One electron in HeH₄⁵⁺, with neighbouring nuclei 0.5 bohr apart

Nuclei of charges 2, 1, 1, 1 and 1 are fixed with the last four 0.5 bohr from the first, along ±x and ±y. In atomic units and in the continuum, an electron has h = −∇²/2 − Σ Zₖ/rₖ. Bound its lowest level E.

Final and intermediate bounds are rounded outwards (lower ones down, upper ones up), with their coefficients and those of P rounded in the safe direction and distances between nuclei down. Gaps come from the printed bounds.

1. The united atom. With kinetic shares 1/3, 1/6, 1/6, 1/6, 1/6, h is an average of atoms of charge 6, so E ≥ −6²/2 = −18.

2. One function on each nucleus. With K = (κ² − ∇²)/2, each 1/rₖ is K/κ on e^(−κrₖ) and at most K/(2κ) on its K-orthogonal complement (Coulomb Sturmians). In K's inner product their normalized overlap is S = (1 + κd)e^(−κd) at distance d. So h's nth level is at least −κ²/2 if Σ Zₖ + λₙ ≤ 2κ, where λₙ is the nth largest eigenvalue of SₖₗZₗ.
At κ = 4.39, S is at most 0.3558 (d = 0.5), 0.1842 (d = 0.5√2) and 0.0669 (d = 1), and λ₁ is at most the largest row sum with the weights 1, 0.54, 0.54, 0.54, 0.54:
nucleus 1: 2 + 2.16·0.3558 ≤ 2.769
nuclei 2, 3, 4 and 5: 1 + (2·0.3558 + 1.08·0.1842 + 0.54·0.0669)/0.54 ≤ 2.754
As 6 + 2.769 ≤ 2·4.39, E ≥ −4.39²/2 ≥ −9.637.

3. Sharing between pairs of nuclei. Take a charge 1/2 from each end of 1–2, 1–3, 1–4, 1–5 and a charge 1/2 from each end of 2–3, 4–5, and share the kinetic energy in proportion to charge. That makes h an average of diatomics h′ with charges 3 and 3. Let R be a diatomic's length, and r₁ and r₂ the distances to its ends. Put ξ = (r₁ + r₂)/R, η = (r₂ − r₁)/R, x = η² and ψ = (ξ + c)^σ·e^(−pξ)P(x), with σ = 6R/(2p) − 1. Then h′ψ/ψ + 2p²/R² = (GP/P − f)/(2r₁r₂), where y = 1/(ξ + c),
f = σ[2pc + σ + 1 − 2(p(c² − 1) + cσ)y + (σ − 1)(c² − 1)y²] and GP = (1 − x)(p²P − 2P′ − 4xP″) + 4xP′.
By Barta's inequality, P > 0 and GP ≥ P·max f prove that h′ is at least −2p²/R². P comes from the power series, and a polynomial is nonnegative on [0, 1] if its coefficients' running sums are.
R = 0.5, p = 1.19: σ = 3/2.38 − 1 ≈ 0.26050, and c = 0.9 gives f ≤ 0.887 − 0.004y + 0.037y² ≤ 0.896 for 0 < y ≤ 1/1.9. P = 1 + 0.26x + 0.02x² has GP − 0.896P = 0.0001 + 0.039126x + 0.042216x² − 0.028322x³, with running sums 0.0001, 0.039226, 0.081442, 0.05312. So h′ ≥ −2·1.19²/0.5² ≥ −11.329.
R = 1, p = 2.04: σ = 6/4.08 − 1 ≈ 0.47059, and c = 0.9 gives f ≤ 2.421 − 0.033y + 0.048y² ≤ 2.421 for 0 < y ≤ 1/1.9. P = 1 + 0.87x + 0.21x² has GP − 2.421P = 0.0006 + 0.052722x + 0.944934x² − 0.873936x³, with running sums 0.0006, 0.053322, 0.998256, 0.12432. So h′ ≥ −2·2.04²/1² ≥ −8.324.
Hence E ≥ −(2/3)·11.329 − (1/3)·8.324 ≥ −10.328.

4. A trial state. Put (1 + s)e^(−s) at nucleus 1, with s = 4.3r. Its kinetic energy is (3/14)·4.3², and its potential is 4.3·v(s), with v = 1/s − (1/s + 19/14 + 5s/7 + s²/7)e^(−2s).
Charge 2 at the centre: v = 9/14.
Charge 4 at distance 0.5: s = 2.15 and v ≥ 0.41059.
So E ≤ (3/14)·4.3² − 4.3·(2·(9/14) + 4·0.41059) ≤ −8.628.

Result: −9.637 ≤ E ≤ −8.628. Relative to the trial state's total binding, 8.628, the gaps are 109% (united atom), 11.7% (Sturmians) and 19.7% (pairs of nuclei). A Gaussian basis gives −8.725 (uncertified), 0.912 above the lower bound and 0.097 below the upper. The nuclei repel by 8/0.5 + 4/(0.5√2) + 2 ≥ 23.656, so the total is at least 14.019, above the −2 of separated nuclei.

Second case. Nuclei of charges 2, 1, 1, 1 and 1 are fixed with the last four 1.2 bohr from the first, along ±x and ±y.

1. The united atom. As in the last case.

2. One function on each nucleus.
At κ = 4.01, S is at most 0.0473 (d = 1.2), 0.0087 (d = 1.2√2) and 0.0008 (d = 2.4), and λ₁ is at most the largest row sum with the weights 1, 0.095, 0.095, 0.095, 0.095:
nucleus 1: 2 + 0.38·0.0473 ≤ 2.018
nuclei 2, 3, 4 and 5: 1 + (2·0.0473 + 0.19·0.0087 + 0.095·0.0008)/0.095 ≤ 2.014
As 6 + 2.018 ≤ 2·4.01, E ≥ −4.01²/2 ≥ −8.041.

3. Sharing between pairs of nuclei. Take a charge 1/2 from each end of 1–2, 1–3, 1–4, 1–5 and a charge 1/2 from each end of 2–3, 4–5, and share the kinetic energy in proportion to charge. That makes h an average of diatomics h′ with charges 3 and 3.
R = 1.2, p = 2.33: σ = 7.2/4.66 − 1 ≈ 0.54506, and c = 0.89 gives f ≤ 3.103 + 0.052y² ≤ 3.118 for 0 < y ≤ 1/1.89. P = 1 + 1.155x + 0.347x² + 0.049x³ has GP − 3.118P = 0.0009 + 0.0061895x + 0.0015028x² + 0.2874058x³ − 0.2660161x⁴, with running sums 0.0009, 0.0070895, 0.0085923, 0.2959981, 0.029982. So h′ ≥ −2·2.33²/1.2² ≥ −7.541.
R = 2.4, p = 4.1: σ = 14.4/8.2 − 1 ≈ 0.75610, and c = 0.9 gives f ≤ 6.908 + 0.149y + 0.036y² ≤ 6.997 for 0 < y ≤ 1/1.9. P = 1 + 4.906x + 5.064x² + 2.283x³ + 0.592x⁴ has GP − 6.997P = 0.001 + 0.000578x + 0.013172x² + 0.011239x³ + 10.056066x⁴ − 9.95152x⁵, with running sums 0.001, 0.001578, 0.01475, 0.025989, 10.082055, 0.130535. So h′ ≥ −2·4.1²/2.4² ≥ −5.837.
Hence E ≥ −(2/3)·7.541 − (1/3)·5.837 = −6.973.

4. A ball around each nucleus. For any vector field F, −∇² ≥ div F − F². Take F outward, of size Z(1 − x²) with x = r/a, in disjoint balls of radius a, and zero outside. In a ball that leaves the potential −W, with W ≤ Z²(1 − x²)²/2 + 2Zx/a + Σ Zₖ/(dₖ − ax), summed over the other nuclei at distances dₖ. That sum is convex, so it lies below its chord. The resulting quartic is convex for x ≥ 0.6, and below that x² − x⁴/2 ≥ 0.82x². Outside the balls the attraction is harmonic, so it peaks on a surface, where it's below W. Hence E ≥ −max W.
Nucleus 1, a = 0.6: the chord runs from 4/1.2 ≤ 3.334 to 4/0.6 ≤ 6.667, so
W ≤ 5.334 + 10.000x − 4x² + 2x⁴ ≤ max(5.334 + 0.6·10.000 − 0.36·3.28, 13.334) = 13.334.
Nuclei 2, 3, 4 and 5, a = 0.6: the chord runs from 2/1.2 + 2/1.697 + 1/2.4 ≤ 3.262 to 2/0.6 + 2/1.097 + 1/1.8 ≤ 5.713, so
W ≤ 3.762 + 5.785x − x² + x⁴/2 ≤ max(3.762 + 0.6·5.785 − 0.36·0.82, 9.047) = 9.047.
So E ≥ −13.334.

5. A trial state. Put e^(−s) at nucleus 1, with s = 2.1r. Its kinetic energy is (1/2)·2.1², and its potential is 2.1·v(s), with v = 1/s − (1/s + 1)e^(−2s).
Charge 2 at the centre: v = 1.
Charge 4 at distance 1.2: s = 2.52 and v ≥ 0.38778.
So E ≤ (1/2)·2.1² − 2.1·(2 + 4·0.38778) ≤ −5.252.

Result: −6.973 ≤ E ≤ −5.252. Relative to the trial state's total binding, 5.252, the gaps are 243% (united atom), 53.1% (Sturmians), 32.8% (pairs of nuclei) and 154% (balls). The nuclei repel by 8/1.2 + 4/(1.2√2) + 2/2.4 ≥ 9.857, so the total is at least 2.884, above the −2 of separated nuclei.

Third case. Nuclei of charges 2, 1, 1, 1 and 1 are fixed with the last four 3 bohr from the first, along ±x and ±y.

1. The united atom. As in the last case.

2. A ball around each nucleus.
Nucleus 1, a = 1.5: the chord runs from 4/3 ≤ 1.334 to 4/1.5 ≤ 2.667, so
W ≤ 3.334 + 4.000x − 4x² + 2x⁴ ≤ max(3.334 + 0.6·4.000 − 0.36·3.28, 5.334) = 5.334.
Nuclei 2, 3, 4 and 5, a = 1.5: the chord runs from 2/3 + 2/4.242 + 1/6 ≤ 1.305 to 2/1.5 + 2/2.742 + 1/4.5 ≤ 2.285, so
W ≤ 1.805 + 2.314x − x² + x⁴/2 ≤ max(1.805 + 0.6·2.314 − 0.36·0.82, 3.619) = 3.619.
So E ≥ −5.334.

3. A trial state. Put e^(−s) at nucleus 1, with s = 2r. Its kinetic energy is (1/2)·2², and its potential is 2·v(s), with v = 1/s − (1/s + 1)e^(−2s).
Charge 2 at the centre: v = 1.
Charge 4 at distance 3: s = 6 and v ≥ 0.16665.
So E ≤ (1/2)·2² − 2·(2 + 4·0.16665) ≤ −3.333.

Result: −5.334 ≤ E ≤ −3.333. Relative to the trial state's total binding, 3.333, the gaps are 440% (united atom) and 60.0% (balls). The nuclei repel by 8/3 + 4/(3√2) + 2/6 ≥ 3.942, so the total is at least −1.392, above the −2 of separated nuclei.